Onsager's bound for 60 line charges in a round harmonic trap

60 classical line charges (or point vortices) move in a plane: 6 of kind A (charge q = 3, stiffness s = 1), 4 of kind B (charge q = 1, stiffness s = 2), 10 of kind C (charge q = 1, stiffness s = 4) and 40 of kind D (charge q = 2, stiffness s = 6). A pair at distance r has the energy −qq′ ln r, and the trap gives each particle qsρ²/2, where ρ is its distance from the centre. Enclose the lowest energy E₀.

Bounds are rounded outwards (lower ones down, upper ones up). Percentage gaps come from the printed bounds.

Onsager's idea is to smear each charge over a disc of radius a. By Newton's theorem that can only lower the repulsions, and it adds the self-energy q²(1/8 − ½ ln a). The result is a charged fluid, whose energy is convex in its density, so it can't lie below the fluid's equilibrium.

The fluid. A layer that encloses the charge y balances at ρ² = y/s, and adds (y/2)(1 − ln(y/s)) per unit charge, whose integral is y²(3/8 − ¼ ln(y/s)). Stiffer kinds lie inside, with empty gaps between them.
kind | y | ρ | energy
D | 0 to 80 | 0 to 3.651 | −1744.43
C | 80 to 90 | 4.472 to 4.743 | −874.20
B | 90 to 94 | 6.708 to 6.856 | −520.48
A | 94 to 112 | 9.695 to 10.583 | −3370.57
The total is −6509.68.

Smearing also raises a particle's trap energy by (1/4)qsa². The two costs are least at a² = q/s, when the disc has the fluid's density, and then total q²(3/8 − ½ ln a). The table uses the unrounded a.
kind | a | cost each | cost in all
A | 1.7321 | 0.90312 | 5.42
B | 0.7071 | 0.54829 | 2.19
C | 0.5 | 0.72157 | 7.22
D | 0.5774 | 2.59861 | 103.94
Subtracting 118.77 gives E₀ ≥ −6628.5.

The best of 300 numerical descents gives −6628.5 ≤ E₀ ≤ −6601.8. Its particles lie at these ρ:
kind | fluid | crystal | 2a | median distance to the nearest particle of any kind
A | 9.70–10.58 | 6 at 10.05–10.07 | 3.46 | 5.40
B | 6.71–6.86 | 4 at 6.82 | 1.41 | 2.86
C | 4.47–4.74 | 10 at 4.59–4.62 | 1.00 | 1.49
D | 0.00–3.65 | 1 at 0.01, 7 at 1.12–1.19, 13 at 2.08–2.23, 19 at 3.11–3.25 | 1.15 | 1.02

Overlapping discs account for 0.4% of the gap (uncertified, from unrounded values): 74 DD pairs within 1.15, the closest at 0.99. The rest is the smeared crystal's energy above the fluid's. Relative to Σq² = 228, the gap is 12%. Other shapes, each at its best size, do no better:
smearing | lower bound | gap
hollow rings | −6639.5 | 17%
Gaussian clouds | −6632.9 | 14%
discs of one radius, 0.646 | −6645.0 | 19%